Bounds from closed walks for the Hubbard model of poly(ethynylene methine)

An infinite chain of C3H units is modelled by one π orbital on each of the sites A, B, C (carbon). Each cell's bonds, with the far end's cell offset in brackets, are of two types:
  α: A–B, with t = 3
  β: B–C, C–A(1), with t = 2.2
Each site has two bonds.

  H = −Σ_bonds t T_ij + Σ_sites U d_i,

with T_ij = Σ_σ (c†_iσ c_jσ + h.c.), n_i = n_i↑ + n_i↓ and d_i = n_i↑ n_i↓. Here U = 6. Energies are in eV. There is n = 1 electron per site, and e is the ground-state energy per site. What do closed walks prove about e and ⟨d⟩?

Bounds are rounded outwards (lower ones down, upper ones up), and quadrature weights so that they add up to 1. Gaps come from the printed bounds, as does the percentage after “at least”, which is rounded down.

The Langer–Mattis bound. The lattice is bipartite, so averaging over particle–hole conjugation makes every ⟨n_iσ⟩ = ½. Then b_iσ = (2n_i,−σ − 1)c_iσ has {b, b†} = 1 and ⟨{c, b†}⟩ = 0, so c and b obey Pauli's principle as two orbitals would. Since d = (c†b + b†c)/4 + n_σ/2, H is quadratic in them apart from U/4 per site, and a level ε of the hopping matrix gives the block [[ε, 0.75], [0.75, 0]] for each spin. Filling the negative levels gives
  e ≥ 1.5 − avg √(ε² + 2.25),
where avg is the mean over that matrix's spectrum. The Fermi sea in a staggered magnetic field ±Δ has ⟨d_i⟩ = ¼ − m_i², m_i being its staggered shift of ⟨n_i↑⟩. With |U|m² ≥ 2Δm − Δ²/|U|,
  e ≤ 1.5 + Δ²/6 − avg √(ε² + Δ²).

At wave number k the levels solve ε³ − 18.68ε + 29.04 cos k = 0. Let w count the walks of j steps to each site, weighted by the product of their t. Then Σw², averaged over the start, is M_2j = avg ε^2j.
  From A (and likewise B), by j:
    1: 3 on B; 2.2 on C(−1). Σw² = 13.84.
    2: 13.84 on A; 6.6 on C; 4.84 on B(−1). Σw² = 258.5312.
    3: 56.04 on B; 41.096 on C(−1); 14.52 on A(−1), A(1). Σw² ≈ 5251.0.
  From C, by j:
    1: 2.2 on B, A(1). Σw² = 9.68.
    2: 9.68 on C; 6.6 on A, B(1). Σw² = 180.8224.
    3: 41.096 on B, A(1); 14.52 on C(−1), C(1). Σw² ≈ 3799.4.
Carried on to j = 6, this gives M_2 = (2 × 13.84 + 9.68)/3 = 934/75, M_4 = (2 × 258.5312 + 180.8224)/3 ≈ 232.63, M_6 ≈ 4767.2, M_8 ≈ 102180, M_10 ≈ 2252000 and M_12 ≈ 50580000. Numbers marked ≈ are rounded from exact fractions, which the later steps use.

In x = ε², the square root has negative even derivatives and positive odd ones. So Gauss's quadrature overestimates its mean, and Radau's, with an extra node at x = 0, underestimates it.
  One Gauss node, at M_2: e ≥ 1.5 − √(934/75 + 2.25) ≥ −2.3345.
  One Radau node, at M_4/M_2 = 18.68 with weight M_2²/M_4 = 2/3, and Δ = 1.8: 1.5 + 0.54 − (1/3) × 1.8 − (2/3)√(18.68 + 3.24) gives e ≤ −1.6812.
More nodes are zeros of the orthogonal polynomials P_(j+1) = εP_j − a_j P_(j−1), with a_j = 934/75, 467/75, ≈5.4378, ≈7.0155, 467/75, ≈4.8263. An equation with ≈ has rounded coefficients, and the nodes solve the exact one. Each sum is of weight × square root, and its bound is certified from unrounded values.
  Gauss, to M_6: x² − 24.118x + 67.719 ≈ 0 at 3.24423 and 20.87356; 0.47763 × 2.34398 + 0.52237 × 4.80870 ≈ 3.63148, so e ≥ −2.1315.
  Radau, to M_8, Δ = 1.6: x² − 31.133x + 198.77 ≈ 0 at 8.96726 and 22.16607; 0.21977 × 1.60000 + 0.36680 × 3.39518 + 0.41343 × 4.97253 ≈ 3.65278, so e ≤ −1.7261.
  Gauss, to M_10: 625x³ − 23350x² + 218089x − 263538 = 0 at 1.41451, 12.98051 and 22.96498; 0.33334 × 1.91429 + 0.33333 × 3.90263 + 0.33333 × 5.02145 ≈ 3.61277, so e ≥ −2.1128.
  Radau, to M_12, Δ = 1.49: x³ − 42.186x² + 499.2x − 1381 ≈ 0 at 3.97698, 14.89225 and 23.31708; 0.15267 × 1.49000 + 0.24171 × 2.48939 + 0.31209 × 4.13671 + 0.29353 × 5.05343 ≈ 3.60355, so e ≤ −1.7335.
Walks of 16 steps give −2.1108 ≤ e ≤ −1.7348, and of 24 or 32 steps give −2.1101 ≤ e ≤ −1.7351, in <0.1 s. By Radau's rule the lower formula is at most −2.1100.

Anderson's bound instead spreads one cell of H − μN over equivalent terms of an operator h on the sites A0 B0 C0 A1 B1 C1, numbered from 1, and takes its lowest level over all particle numbers. Sites are named by position, so B1 is site B of cell 1. The best weights, at μ = 3, round to
  h = −1.16 T_12 − 1.84 T_45 − 1.9 T_23 − 2.2 T_34 − 0.3 T_56 + 0.89 d_1 + 3.75 d_2 + 5.06 d_4 + 2.3 d_5 + 6.33 d_3 − 0.33 d_6 − 0.45 n_1 − 1.87 n_2 − 2.53 n_4 − 1.15 n_5 − 3.17 n_3 + 0.17 n_6.
With 0, 1, 2, … electrons the lowest levels are about 0.00, −5.92, −10.50, −12.95, −14.75, −15.178, −15.175, −15.169, −14.75, −12.95, −10.49, −5.92, 0.00. The proved minimum gives e ≥ [−15.1778 + 3 × 3]/3 ≥ −2.0593. A separate certificate, not shown, has less rounded coefficients, and its own minimum over all particle numbers gives −2.0582.
Below, U varies, and the best bounds' gap is relative to |upper bound|.
U | Langer–Mattis | cluster | upper bound | gap
1.5 | −2.8282 | −2.9434 | −2.7781 | 1.8%
3 | −2.5502 | −2.6157 | −2.4079 | 5.9%
6 | −2.1101 | −2.0582 | −1.7351 | 19%
12 | −1.5230 | −1.3249 | −0.9926 | 33%
24 | −0.9315 | −0.7264 | −0.5132 | 42%
The cluster is better at U = 6, 12 and 24. At large U the two formulas tend to −(1868/75)/|U| and −(934/75)/|U|.

At U = 6, a matrix-product state of bond dimension 100 improves the upper bound to −1.9333, so at least 52% of the gap between the two 32-step bounds lies on the upper side. Thus −2.0582 ≤ e ≤ −1.9333 eV. The lower bound comes from the separate certificate for the cluster. Since e is concave in U with slope ⟨d⟩, the chord to U = 12 gives ⟨d⟩ ≥ (−1.3249 + 1.9333)/6 ≥ 0.101, and that to U = 1.5 gives ⟨d⟩ ≤ (−1.9333 + 2.8282)/4.5 ≤ 0.199. Uncertified, the lower formula's slope is 0.126, and the best trial state has 0.155.